The anatomy of a DQG certificate for HCAs with As–C–H at 135°, (8e, 8o)

The model geometry is linear, with these bond lengths in Å: C–As 1.64; C–H 1.09. From there the angle As–C–H is set to 135°. H is the Coulomb Hamiltonian of 8 electrons in the 8 natural orbitals of a ¹A′ CASSCF/cc-pVDZ solution, with 16 inner orbitals (12 a′, 4 a″) kept full. This finite model is defined by its integrals in double precision, and its lower bounds say nothing about the continuum.

Orbitals (Cs labels; main atomic weights):
1 (a′): σ(C–As, C–H); C 2s 44%, H 1s 28%
2 (a′): σ(C–As, C–H); C 2p 51%, As 4p 31%
3 (a″): π(C–As); As 4p 51%, C 2p 48%
4 (a′): in-plane π(C–As); C 2p 46%, As 4p 43%
5 (a′): in-plane π*(C–As); As 4p 51%, C 2p 40%
6 (a″): π*(C–As); C 2p 52%, As 4p 47%
7 (a′): σ*(C–As); As 4p 42%, C 2s 27%
8 (a′): σ*(C–H); H 1s 52%, C 2p 33%

The determinant Φ with occupations |22220000⟩ lies at −2272.5203 hartree. E is H's lowest singlet eigenvalue, in millihartree (mEh) from there, and −E will be called the correlation energy. Which spin and symmetry blocks of the D, Q and G conditions carry the lower bound, and which squares hold its slack?

Energy bounds are rounded outwards (lower ones down, upper ones up). The gaps and percentages that follow come from the printed numbers, except the channels' shares in Φ and Ψ, which are rounded to add up to 100%.

⟨H⟩ is linear in the one- and two-electron density matrices (the moments), so its minimum under conditions that every state obeys is a lower bound, here certified in interval arithmetic. The minimizing moments are called the optimum. With annihilators a, occupations n = a†a and their total N, ⟨B†B⟩ ≥ 0 for any linear combination B of monomials aa (D), a†a† (Q) or a†a (G). For aaa (T1) or a†aa (T2), the three-electron terms cancel in ⟨B†B + BB†⟩ ≥ 0. T2′ is ⟨B†B + CC†⟩ ≥ 0, where C is of type a†aa and B adds single annihilators to it. The moments are spin-invariant, and obey the sum rules ⟨X(N − 8)⟩ = ⟨XS_z⟩ = 0 for X = 1 or a†a. So the 8 electrons form 10 singlet and 18 triplet pairs, as do the 8 holes. The singlet operators are P(p,q) = (a_p↑a_q↓ + a_q↑a_p↓)/√2, P(p,p) = a_p↑a_p↓ and C(p,q) = (a†_p↑a_q↑ + a†_p↓a_q↓)/√2, and the triplets are represented by R(p,q) = a_p↑a_q↑ and M(p,q) = a†_p↑a_q↓. Each condition thus splits into a singlet and a triplet channel, which are matrices with a row for each operator.

Full CI (924 ¹A′ functions) gives a state Ψ with the leading weights |22220000⟩ 0.884, |22202000⟩ 0.032, |22111100⟩ 0.024, |22020200⟩ 0.021, |21120110⟩ 0.0052, |21211010⟩ 0.0044 and occupations 1.978, 1.972, 1.912, 1.892, 0.110, 0.090, 0.026, 0.021. Ψ proves E ≤ −137.670 and is numerically exact, so a lower bound's gap to that is its own slack. DQG gives E ≥ −156.22 in 0.5 s, a gap of 18.55 mEh, or 13% of the correlation energy.

The multipliers found write H − L = Σ w B†B, with L the bound and w ≥ 0 in mEh, up to the sum rules and the spin average. So in Φ the squares add up to −L = 156.22 mEh. These are the largest, with the leading terms of each normalized B (all such details are uncertified).
block | terms of B that annihilate Φ | its other terms | w | ⟨B†B⟩ in Φ | product
G singlet A′ | 0.50 C(2,7) − 0.38 C(3,6) + 0.37 C(4,5) + … | 0.19 C(5,4) − 0.18 C(6,3) − 0.12 C(1,1) + 0.09 C(7,2) + 0.09 C(3,3) + … | 1091 | 0.090 | 98.2
G triplet A′ | 0.72 M(1,8) − 0.49 M(2,8) − 0.34 M(1,7) + … | −0.07 M(8,1) − 0.06 M(6,3) + 0.06 M(8,2) + 0.05 M(5,4) − 0.04 M(5,2) + … | 516 | 0.018 | 9.29
Q singlet A′ | 0.75 P†(1,1) + 0.38 P†(2,2) + 0.29 P†(4,4) + … | 0.11 P†(6,6) + 0.10 P†(5,5) + 0.07 P†(8,8) + 0.05 P†(7,7) + … | 269 | 0.029 | 7.80
G triplet A′ | 0.65 M(2,7) − 0.33 M(3,6) + 0.31 M(1,7) + … | 0.09 M(6,3) − 0.09 M(5,4) − 0.06 M(7,2) − 0.03 M(7,1) + 0.02 M(5,1) + … | 309 | 0.020 | 6.18
That is 78% of the sum.

In Ψ they add up to the gap, and the bound would be exact if every B annihilated Ψ. These are the largest there.
block | terms of B that annihilate Φ | its other terms | w | ⟨B†B⟩ in Ψ | product
G singlet A′ | 0.50 C(2,7) − 0.38 C(3,6) + 0.37 C(4,5) + … | 0.19 C(5,4) − 0.18 C(6,3) − 0.12 C(1,1) + 0.09 C(7,2) + 0.09 C(3,3) + … | 1091 | 0.0015 | 1.64
G singlet A″ | 0.51 C(1,6) + 0.40 C(1,3) − 0.39 C(6,7) + … | 0.05 C(6,1) + 0.03 C(6,4) − 0.03 C(7,3) + 0.02 C(8,3) − 0.02 C(5,3) | 375 | 0.0036 | 1.35
G singlet A′ | 0.42 C(1,4) − 0.37 C(4,5) − 0.36 C(1,5) + … | −0.21 C(1,1) + 0.21 C(4,4) − 0.09 C(5,4) + 0.05 C(3,3) + 0.05 C(6,3) + … | 369 | 0.0036 | 1.33
G singlet A′ | 0.45 C(2,8) − 0.45 C(1,8) + 0.36 C(8,8) + … | 0.21 C(1,1) − 0.10 C(3,3) − 0.09 C(4,4) + 0.05 C(8,2) − 0.04 C(8,1) + … | 839 | 0.0012 | 1.01
That is 29% of the sum.

Each channel's share of those two sums, over all its squares before rounding, and the bound without it:
channel | rows | in Φ | in Ψ | E ≥ without it | factor on the gap
D singlet | 36 | 5% | 6% | −160.5 | ×1.23
D triplet | 28 | < 1% | 5% | −156.94 | ×1.04
Q singlet | 36 | 6% | 8% | −162.1 | ×1.32
Q triplet | 28 | < 1% | 4% | −156.36 | ×1.01
G singlet | 64 | 75% | 58% | −859 | ×38.9
G triplet | 64 | 14% | 19% | −165.8 | ×1.52

Without the G singlet, the optimum violates G, for example on orbitals 3 [π(C–As)], 4 [in-plane π(C–As)], 5 [in-plane π*(C–As)] and 6 [π*(C–As)]. Take B₁ = a†₆↑a₃↑, B₂ = a†₄↑a₅↑ and B₃ = a†₄↓a₅↓.
rounded mean of | Ψ | optimum
B₁†B₁ = n₃↑(1−n₆↑) = n₃↑ − n₃↑n₆↑ | 0.951 | 0.818
B₂†B₂ = (1−n₄↑)n₅↑ = n₅↑ − n₄↑n₅↑ | 0.050 | 0.170
B₃†B₃ = (1−n₄↓)n₅↓ = n₅↓ − n₄↓n₅↓ | 0.050 | 0.170
B₁†B₂ = a†₃↑a₆↑a†₄↑a₅↑ = −a†₃↑a†₄↑a₆↑a₅↑ | 0.041 | 0.376
B₁†B₃ = a†₃↑a₆↑a†₄↓a₅↓ = −a†₃↑a†₄↓a₆↑a₅↓ | 0.093 | 0.375
B₂†B₃ = a†₅↑a₄↑a†₄↓a₅↓ = −a†₄↓a†₅↑a₅↓a₄↑ | 0.010 | −0.001
For B = B₁ − B₂ − B₃, the last column gives ⟨B†B⟩ = 0.818 + 0.170 + 0.170 − 2×0.376 − 2×0.375 − 2×0.001 = −0.346, against 0.803 in Ψ.

Without the G triplet, the optimum violates G, for example on orbitals 3 [π(C–As)], 4 [in-plane π(C–As)], 5 [in-plane π*(C–As)] and 6 [π*(C–As)]. Take B₁ = a†₆↑a₃↓, B₂ = a†₅↑a₄↓ and B₃ = a†₄↑a₅↓.
rounded mean of | Ψ | optimum
B₁†B₁ = n₃↓(1−n₆↑) = n₃↓ − n₃↓n₆↑ | 0.940 | 0.936
B₂†B₂ = n₄↓(1−n₅↑) = n₄↓ − n₄↓n₅↑ | 0.930 | 0.925
B₃†B₃ = (1−n₄↑)n₅↓ = n₅↓ − n₄↑n₅↓ | 0.040 | 0.053
B₁†B₂ = a†₃↓a₆↑a†₅↑a₄↓ = −a†₃↓a†₅↑a₆↑a₄↓ | −0.018 | −0.012
B₁†B₃ = a†₃↓a₆↑a†₄↑a₅↓ = −a†₃↓a†₄↑a₆↑a₅↓ | −0.052 | −0.098
B₂†B₃ = a†₄↓a₅↑a†₄↑a₅↓ = −a†₄↑a†₄↓a₅↓a₅↑ | 0.181 | 0.220
For B = B₁ − 2B₂ + 8B₃, the last column gives ⟨B†B⟩ = 0.936 + 4×0.925 + 64×0.053 + 4×0.012 − 16×0.098 − 32×0.220 = −0.532, against 0.668 in Ψ.

Without the Q singlet, the optimum violates Q, for example on orbitals 1 [σ(C–As, C–H)], 4 [in-plane π(C–As)] and 5 [in-plane π*(C–As)]. Take B₁ = a†₅↑a†₅↓, B₂ = a†₄↑a†₄↓ and B₃ = a†₁↑a†₁↓.
rounded mean of | Ψ | optimum
B₁†B₁ = (1−n₅↑)(1−n₅↓) = 1 − n₅↑ − n₅↓ + n₅↑n₅↓ | 0.927 | 0.927
B₂†B₂ = (1−n₄↑)(1−n₄↓) = 1 − n₄↑ − n₄↓ + n₄↑n₄↓ | 0.037 | 0.040
B₃†B₃ = (1−n₁↑)(1−n₁↓) = 1 − n₁↑ − n₁↓ + n₁↑n₁↓ | 0.005 | 0.010
B₁†B₂ = a₅↓a₅↑a†₄↑a†₄↓ = a†₄↑a†₄↓a₅↓a₅↑ | −0.181 | −0.204
B₁†B₃ = a₅↓a₅↑a†₁↑a†₁↓ = a†₁↑a†₁↓a₅↓a₅↑ | −0.018 | −0.078
B₂†B₃ = a₄↓a₄↑a†₁↑a†₁↓ = a†₁↑a†₁↓a₄↓a₄↑ | 0.004 | −0.005
For B = B₁ + 3B₂ + 3B₃, the last column gives ⟨B†B⟩ = 0.927 + 9×0.040 + 9×0.010 − 6×0.204 − 6×0.078 − 18×0.005 = −0.405, against 0.183 in Ψ.

Without the D singlet, the optimum violates D, for example on orbitals 3 [π(C–As)], 5 [in-plane π*(C–As)] and 6 [π*(C–As)]. Take B₁ = a₃↓a₃↑, B₂ = a₅↓a₅↑ and B₃ = a₆↓a₆↑.
rounded mean of | Ψ | optimum
B₁†B₁ = n₃↑n₃↓ | 0.938 | 0.932
B₂†B₂ = n₅↑n₅↓ | 0.037 | 0.041
B₃†B₃ = n₆↑n₆↓ | 0.027 | 0.026
B₁†B₂ = a†₃↑a†₃↓a₅↓a₅↑ | −0.020 | −0.038
B₁†B₃ = a†₃↑a†₃↓a₆↓a₆↑ | −0.150 | −0.165
B₂†B₃ = a†₅↑a†₅↓a₆↓a₆↑ | 0.008 | −0.012
For B = B₁ + 2B₂ + 4B₃, the last column gives ⟨B†B⟩ = 0.932 + 4×0.041 + 16×0.026 − 4×0.038 − 8×0.165 − 16×0.012 = −0.152, against 0.366 in Ψ.

Without the D triplet, the optimum violates D, for example on orbitals 1, 2 [σ(C–As, C–H)] and 8 [σ*(C–H)]. Take B₁ = a₈↑a₁↑ and B₂ = a₈↑a₂↑.
rounded mean of | Ψ | optimum
B₁†B₁ = n₁↑n₈↑ | 0.0055 | 0.0034
B₂†B₂ = n₂↑n₈↑ | 0.0054 | 0.0032
B₁†B₂ = n₈↑a†₁↑a₂↑ | 0.0044 | 0.0042
In the last column the cross term's size exceeds the Cauchy–Schwarz limit √(0.0034×0.0032) = 0.0033. For B = B₁ − B₂, ⟨B†B⟩ = 0.0034 + 0.0032 − 2×0.0042 = −0.0018, against 0.0021 in Ψ.

Dropping a single symmetry block of G gives these lower bounds, and factors on the gap.
symmetry | rows | singlet | triplet
A′ | 40 | −859 (×38.9) | −165.3 (×1.49)
A″ | 24 | −165.3 (×1.49) | −156.55 (×1.02)

Adding three-index channels to DQG, one at a time:
added | rows | E ≥ | gap closed | seconds
T1 doublet | 168 | −144.38 | 64% | 1
T1 quartet | 56 | −152.98 | 17% | 0.5
T2′ doublet | 520 | −138.898 | 93% | 6.1
T2′ quartet | 224 | −145.51 | 58% | 1.3
all four | 968 | −138.898 | 93% | 7.3